Lower bounds from smaller clusters, for charges (−1, −2, −3, +6) of masses (2, 2, 2, 1)

Four point charges move in continuous three-dimensional space, with H = Σ pᵢ²/2mᵢ + Σᵢ<ⱼ qᵢqⱼ/rᵢⱼ and ħ = 1. Particles 1 to 4 have charges −1, −2, −3, +6 and masses 2, 2, 2, 1. E is the bottom of the spectrum, at zero total momentum. Labels such as 14 name groups of particles. Bound E by splitting H.

Bounds are rounded outwards (lower ones down, upper ones up). Gaps, and percentages of them, come from the printed numbers.

If H is split into pieces, E is at least the sum of their ground energies. An attraction −g/r with kinetic energy νk²/2, where the momentum k is conjugate to the separation, has the ground energy −g²/(2ν). An isolated pair has ν = 1/mᵢ + 1/mⱼ:
attracting pairs | g | ν | energy alone
14 | 6 | 1.5 | −12
24 | 12 | 1.5 | −48
34 | 18 | 1.5 | −108

Drop the repulsions (12, 13, 23) and divide each particle's kinetic energy equally among its attractions. Rounded down, the pairs get ν₁₄ = ν₂₄ = ν₃₄ = 5/6, so E ≥ −½[36/(5/6) + 144/(5/6) + 324/(5/6)] = −302.40. Better, particle 4 gives 0.3 to 24 and 0.7 to 34. Then ν₁₄ = 0.5; ν₂₄ = 0.8; ν₃₄ = 1.2, and E ≥ −½[36/0.5 + 144/0.8 + 324/1.2] = −261.00.

At zero total momentum p₁ can be eliminated, and any combination Σcₙpₙ with cⱼ − cᵢ = 1 (and c₁ = 0) is conjugate to the separation of i and j. A semidefinite program picks
k₁₄ = 0.82p₂ + 0.861p₃ + p₄, ν₁₄ = 0.9
k₂₄ = −0.575p₂ + 0.139p₃ + 0.425p₄, ν₂₄ = 1.172
k₃₄ = 0.066p₂ − 0.472p₃ + 0.528p₄, ν₃₄ = 1.384
To three decimals, Σνk² is 0.999p₂² + 0.998p₃² + 1.498p₄² + 0.997p₂·p₃ + p₂·p₄ + 0.998p₃·p₄, and twice the kinetic energy is p₂² + p₃² + 1.5p₄² + p₂·p₃ + p₂·p₄ + p₃·p₄. Unrounded, the latter minus the former is positive semidefinite. So E ≥ −½[36/0.9 + 144/1.172 + 324/1.384] ≥ −198.49.

A triple can also keep part of a repulsion. Each takes a positive part of the kinetic form, which fixes its three ν (rounded here, with their shares of the isolated values; the rest of each is spent in triples that lack that pair). Its energy is at least inf (hφ)/φ for its Hamiltonian h and any φ > 0 (Barta). Here log φ is a polynomial of 255 terms in compactified distances, and Bernstein expansions verify the infimum. With optimized shares:
124: potential −2.7/r₁₄ − 1.68/r₂₄ + 2/r₁₂, with ν₁₄ = 0.5907 (39%), ν₂₄ = 0.2280 (15%), ν₁₂ = 0.3754 (38%). Its pair 24 alone would have −6.189, and the triple is above −7.128.
134: potential −3.3/r₁₄ − 2.7/r₃₄ + 3/r₁₃, with ν₁₄ = 0.4284 (29%), ν₃₄ = 0.2246 (15%), ν₁₃ = 0.2101 (21%). Its pair 34 alone would have −16.23, and the triple is above −16.694.
234: potential −10.32/r₂₄ − 15.3/r₃₄ + 6/r₂₃, with ν₂₄ = 1.242 (83%), ν₃₄ = 1.271 (85%), ν₂₃ = 0.735 (74%). Its pair 34 alone would have −92.09, and the triple is above −108.105.
So E ≥ −7.128 − 16.694 − 108.105 ≥ −131.93.

From above, 200 correlated Gaussians give E ≤ −130.70, in ball arithmetic. Relative to that energy:
pieces | E ≥ | gap | seconds
pairs, equal shares | −302.40 | 131% | –
pairs, tuned shares | −261.00 | 99.7% | –
pairs, mixed momenta | −198.49 | 52% | 0.03
triples | −131.93 | 0.94% | 54
Thus −131.93 ≤ E ≤ −130.70, from the row for triples. Triples close 98% of the gap that pairs leave.

The rest is uncertified. The triples' own trial energies add up to −131.49, so up to about 36% of their gap comes from bounding them, and the rest from the splitting. With the repulsions dropped, the best triples would give about −195. In the Gaussian state the repulsion is 3.22 (12), 5.13 (13) and 33.6 (23), or 62% of the pairs' gap of 67.79. Each triple's mean in that state exceeds its bound. The last column is the loss, relative to |E|, of the best splitting without that triple and its copies.
triple | mean | excess, over all copies | loss without it
124 | −6.721 | 0.407 | 4.1%
134 | −16.231 | 0.463 | 8.4%
234 | −107.755 | 0.350 | 35%

The relaxations' optimal ⟨1/r⟩, beside the Gaussian state's:
pairs | coupling | pairs' optimum | triples' optimum | Gaussians
12 | +2 | dropped | 1.9 | 1.61
13 | +3 | dropped | 2.1 | 1.71
14 | −6 | 6.67 | 2.4 | 1.74
23 | +6 | dropped | 5.5 | 5.60
24 | −12 | 10.2 | 6.8 | 6.76
34 | −18 | 13.0 | 12 | 11.8